The bottom of a frustrated band on an infinite decorated chain of four sites per cell

The operator cᵢ† puts a particle on site i. H is the sum of h over all shifts of the site numbers by multiples of 4. Enclose the lowest one-particle energy E₀ for
  (a) h = (c₁†c₃ − c₂†c₃ + c₂†c₄ − 2c₂†c₆ − c₃†c₇ − c₃†c₈ + h.c.) − c₁†c₁ − c₂†c₂ − c₃†c₃ − c₄†c₄
  (b) h = (−2c₁†c₃ − c₂†c₃ + c₂†c₄ + c₂†c₆ − c₃†c₇ − 2c₃†c₈ + h.c.) + 2c₁†c₁ + 2c₂†c₂ + 2c₃†c₃
  (c) h = (−c₁†c₃ + 2c₂†c₃ + c₂†c₄ − c₂†c₆ + c₃†c₇ − c₃†c₈ + h.c.) + c₁†c₁ + 2c₂†c₂ + c₃†c₃ + c₄†c₄
  (d) h = (−2c₁†c₃ − 2c₂†c₃ + c₂†c₄ + c₂†c₆ + 2c₃†c₇ + 2c₃†c₈ + h.c.) − c₁†c₁ + c₃†c₃ − c₄†c₄

Bounds are rounded outwards (lower ones down, upper ones up). Percentages come from the rounded numbers as printed.

(a) For amplitudes that gain a phase z = exp(ik) per cell, H becomes
  [−1, 0, 1, 0]
  [0, −1 − 2z − 2z⁻¹, −1, 1]
  [1, −1, −1 − z − z⁻¹, −z]
  [0, 1, −z⁻¹, −1]
Making every hopping negative can only lower E₀, as replacing ψ by |ψ| shows. The least ratio Hψ/ψ of any positive ψ is then a lower bound (Barta). With all hoppings negative and z = 1, (2, 9, 5, 3) goes to (−7, −53, −29, −17), so E₀ ≥ −53/9 ≥ −5.89.

With the true signs, and x = cos k in [−1, 1], the leading minors of H + 5.6 are
  4.6
  −18.4x + 21.16 ≥ 2.76, least at x = 1
  36.8x² − 122.96x + 88.136 ≥ 1.976, least at x = 1
  169.28x² − 528.816x + 364.1056 ≥ 4.5696, least at x = 1
The last is never negative and the others are positive, so by Sylvester's criterion E₀ ≥ −5.6. But det(H + 5.5) = 162x² − 492.75x + 330.0625 is −0.6875 at x = 1, so a level lies below −5.5.

Hence −5.6 ≤ E₀ ≤ −5.5, a gap of 2.2% of the upper bound's depth below the spectrum's mean (at −1). Numerically (uncertified) E₀ ≈ −5.5141, so the lower bound has 86% of the slack.

(b) Now H(z) is
  [2, 0, −2, 0]
  [0, 2 + z + z⁻¹, −1, 1]
  [−2, −1, 2 − z − z⁻¹, −2z]
  [0, 1, −2z⁻¹, 0]
With all hoppings negative and z = 1, (2, 3, 5, 4) goes to (−6, −9, −15, −13), so E₀ ≥ −13/4 = −3.25.

With the true signs, the leading minors of H + 2.5 are
  4.5
  9x + 20.25 ≥ 11.25, least at x = −1
  −18x² − 8x + 68.625 ≥ 42.625, least at x = 1
  −45x² − 29x + 74.3125 ≥ 0.3125, least at x = 1
So E₀ ≥ −2.5. But det(H + 2.4) = −42.24x² − 28x + 58.8416 is −11.3984 at x = 1, so a level lies below −2.4.

Hence −2.5 ≤ E₀ ≤ −2.4, a gap of 2.6% of the upper bound's depth below the spectrum's mean (at 3/2). Numerically E₀ ≈ −2.4975, so the upper bound has 98% of the slack.

(c) Now H(z) is
  [1, 0, −1, 0]
  [0, 2 − z − z⁻¹, 2, 1]
  [−1, 2, 1 + z + z⁻¹, −z]
  [0, 1, −z⁻¹, 1]
With all hoppings negative and z = 1, (1, 3, 4, 2) goes to (−3, −10, −13, −5), so E₀ ≥ −10/3 ≥ −3.34.

With the true signs, the leading minors of H + 2.2 are
  3.2
  −6.4x + 13.44 ≥ 7.04, least at x = 1
  −12.8x² + 8.4x + 26.008 ≥ 4.808, least at x = −1
  −40.96x² + 14.08x + 60.5456 ≥ 5.5056, least at x = −1
So E₀ ≥ −2.2. But det(H + 2.1) = −38.44x² + 13.02x + 49.6731 is −1.7869 at x = −1, so a level lies below −2.1.

Hence −2.2 ≤ E₀ ≤ −2.1, a gap of 3.0% of the upper bound's depth below the spectrum's mean (at 5/4). Numerically E₀ ≈ −2.1260, so the lower bound has 74% of the slack.

(d) Now H(z) is
  [−1, 0, −2, 0]
  [0, z + z⁻¹, −2, 1]
  [−2, −2, 1 + 2z + 2z⁻¹, 2z]
  [0, 1, 2z⁻¹, −1]
With all hoppings negative and z = 1, (4, 5, 8, 4) goes to (−20, −30, −50, −25), so E₀ ≥ −25/4 = −6.25.

With the true signs, the leading minors of H + 5.6 are
  4.6
  9.2x + 25.76 ≥ 16.56, least at x = −1
  36.8x² + 155.76x + 129.216 ≥ 10.256, least at x = −1
  169.28x² + 624.496x + 464.9936 ≥ 9.7776, least at x = −1
So E₀ ≥ −5.6. But det(H + 5.5) = 162x² + 582.75x + 419.6875 is −1.0625 at x = −1, so a level lies below −5.5.

Hence −5.6 ≤ E₀ ≤ −5.5, a gap of 1.9% of the upper bound's depth below the spectrum's mean (at −1/4). Numerically E₀ ≈ −5.5104, so the lower bound has 90% of the slack.